Moment hierarchy for the spin-1/2 Heisenberg model on a modulated dice lattice, J = (1, −0.2)

Spins 1/2 sit on an infinite dice lattice with a periodic pattern of couplings. Its 2D cell has three sites (A, B1, B2), and B1(0,−1) is B1 shifted by (0,−1) cells. Each cell's six bonds form two symmetry classes:
class 1, J₁ = 1: A–B1, A–B2 (making three-site paths)
class 2, J₂ = −0.2: A–B1(0,−1), A–B1(1,−1), A–B2(0,1), A–B2(−1,1) (making one-dimensional strands)
H = Σ J Sᵢ·Sⱼ counts each bond once, with ħ = 1. Bound the ground-state energy per site, e.

Bounds and proved ranges are rounded outwards (lower ends down, upper ends up), and a tiny safety margin can shift even round values. Gaps and percentages come from the printed numbers.

Let c₁, c₂ be the means of ⟨S·S⟩ over each class. Then e = (2/3)c₁ − (4/15)c₂. Adding angular momenta shows −c₂ ≥ −1/4 on a bond and 2c₁ ≥ −1 on a two-arm star (A, B1, B2). Multiplying by 4/15 and 1/3 and summing gives e ≥ −0.4000.

Any state bounds e from above. These repeat a unit along the given cell vectors, perhaps with commuting or disjoint gates on top, so that interval arithmetic can evaluate them on the infinite lattice.
optimized unit | repeated by | e ≤
six unentangled spins | (1,0) (1,−2) | −0.2333
six spins with 12 commuting gates exp(−iθSᶻSᶻ), one a bond, in local axes | (1,0) (1,−2) | −0.3475
one 12-site cluster | (2,0) (0,2) | −0.3572
one 12-site cluster joined by three 4-site gates | (2,0) (0,2) | −0.3577

The matrix ⟨P†Q⟩ over any list of operators is positive semidefinite in every state. A ground state averaged over symmetries keeps its energy, so entries can be equated under translations and 4 point operations, and many vanish or coincide by spin symmetries and time reversal. Optimizing over the remaining entries, or moments, is a semidefinite program, whose dual certificate is verified in interval arithmetic. Lists are centred on A and B1, with 1 included, and reach is the sum of an operator's sites' distances from the centre, in bonds. For example, with A, B1, B1(0,−1) as sites 0 to 2, the matrix's real part, summed over components, includes
P \ Q | S₀ | S₁ | S₂ | iS₀×S₁ | iS₀×S₂
S₀ | 3/4 | c₁ | c₂ | −c₁ | −c₂
S₁ | c₁ | 3/4 | ⟨S₁·S₂⟩ | c₁ | 0
S₂ | c₂ | ⟨S₁·S₂⟩ | 3/4 | 0 | c₂
iS₀×S₁ | −c₁ | c₁ | 0 | 3/8 − (1/2)c₁ | (1/2)⟨S₁·S₂⟩
iS₀×S₂ | −c₂ | 0 | c₂ | (1/2)⟨S₁·S₂⟩ | 3/8 − (1/2)c₂

rung | operators added (how many at each centre) | moments | e ≥ | relative gap to −0.3577 | uncertified c₁, c₂ | seconds
1 | Sᵢ to reach 1 (7+4) | 10 | −0.7001 | 96% | −0.75, 0.75 | <0.1
2 | Sᵢ to reach 4 (43+49) | 94 | −0.7001 | 96% | −0.75, 0.75 | <0.1
3 | Sᵢ·Sⱼ on bonds to reach 3 (18+18) | 137 | −0.4420 | 24% | −0.57, 0.22 | <0.1
4 | Sᵢ×Sⱼ on bonds to reach 5 (42+39) | 369 | −0.3747 | 4.8% | −0.49, 0.17 | 0.4
5 | rank-2 SᵢSⱼ on bonds to reach 3 (18+18) | 369 | −0.3747 | 4.8% | −0.49, 0.17 | 0.2
6 | products of spins two steps apart to reach 2 (63+45) | 912 | −0.3666 | 2.5% | −0.49, 0.15 | 1
7 | three-spin products to reach 2 (60+12) | 1237 | −0.3655 | 2.2% | −0.49, 0.15 | 2
8 | Sᵢ to reach 5 (73+64); Sᵢ×Sⱼ on bonds to reach 7 (72+72); products of spins two steps apart to reach 4 (207+180); three-spin products to reach 4 (132+84) | 4419 | −0.3641 | 1.8% | −0.49, 0.14 | 42
Rank 2 is the symmetric traceless part of the tensor product, and pairs two steps apart get all three products. Three-spin products live on connected triples, as Sᵢ(Sⱼ·Sₖ) and Sᵢ·(Sⱼ×Sₖ). The levels of a two-arm star require 2c₁ ≥ −1, but rungs 1, 2 and 3 have −1.50, −1.50 and −1.14. Rung 4 has −0.98.

Starting from rung 7's −0.3655, each group of operators is either dropped or extended by one shell, and the extensions' gains were used to choose rung 8:
operators | e ≥ if dropped | next reach (how many) | moments | e ≥ if extended
Sᵢ | −0.3689 | 5 (73+64) | 1691 | −0.3653
Sᵢ·Sⱼ on bonds | −0.3656 | 5 (42+39) | 1427 | −0.3655
Sᵢ×Sⱼ on bonds | −0.3676 | 7 (72+72) | 1753 | −0.3653
rank-2 SᵢSⱼ on bonds | −0.3655 | 5 (42+39) | 1427 | −0.3655
products of spins two steps apart | −0.3682 | 4 (207+180) | 2624 | −0.3648
three-spin products | −0.3666 | 3 (108+72) | 1536 | −0.3651
Dropping Sᵢ costs most, 0.0034 or 44% of that rung's gap. Of the extensions that were run, that of products of spins two steps apart gains most, 0.0007 or 9.0% of that rung's gap. Adding Sᵢ·Sⱼ on bonds gained 0.2581 at first, but only 0.0001 of that is lost by dropping them now.

Rung 8 raises the −0.4000 worked out above to −0.3641, with a separate certificate that isn't printed. So −0.3641 ≤ e ≤ −0.3577, which is 0.1244 to 0.1308 below the unentangled state's −0.2333. Quantum Monte Carlo on 972 sites at temperature 1/40 gives an uncertified −0.3607 ± 0.0001, 53% of the way from the lower bound to the upper. Minimizing and maximizing a mean under rung 7 and e ≤ −0.3577 bounds it too.
symmetry-averaged mean | rung 8, uncertified | best trial state | proved range
c₁ | −0.490 | −0.489 | −0.501 to −0.460
c₂ | 0.141 | 0.118 | 0.091 to 0.191
S·S on A–A(1,0) (2 steps) | 0.074 | not run | −0.045 to 0.165
S·S on A–A(0,1) (2 steps) | −0.102 | not run | −0.178 to −0.031
S·S on A–B1(1,0) (3 steps) | −0.105 | not run | −0.206 to 0.039
S·S on A–B1(1,−2) (3 steps) | −0.113 | not run | −0.241 to 0.064
S·S on A–A(1,1) (4 steps) | −0.068 | not run | not run

At other values of J₂, rung 7 and a state with commuting gates, its repeating unit and angles chosen afresh for each row, give these bounds, beside the rung's uncertified means:
J₂ | e ≥ | e ≤ | relative gap | c₁ | c₂ | S·S on A–A(1,0)
−0.8 | −0.5157 | −0.4886 | 5.5% | −0.43 | 0.21 | 0.18
−0.6 | −0.4602 | −0.4345 | 5.9% | −0.45 | 0.20 | 0.16
−0.4 | −0.4093 | −0.3865 | 5.9% | −0.47 | 0.18 | 0.12
0 | −0.3334 | −0.3190 | 4.5% | −0.50 | −0.003 | −0.005
0.2 | −0.3627 | −0.3506 | 3.5% | −0.48 | −0.16 | 0.09
0.6 | −0.4855 | −0.4662 | 4.1% | −0.39 | −0.28 | 0.17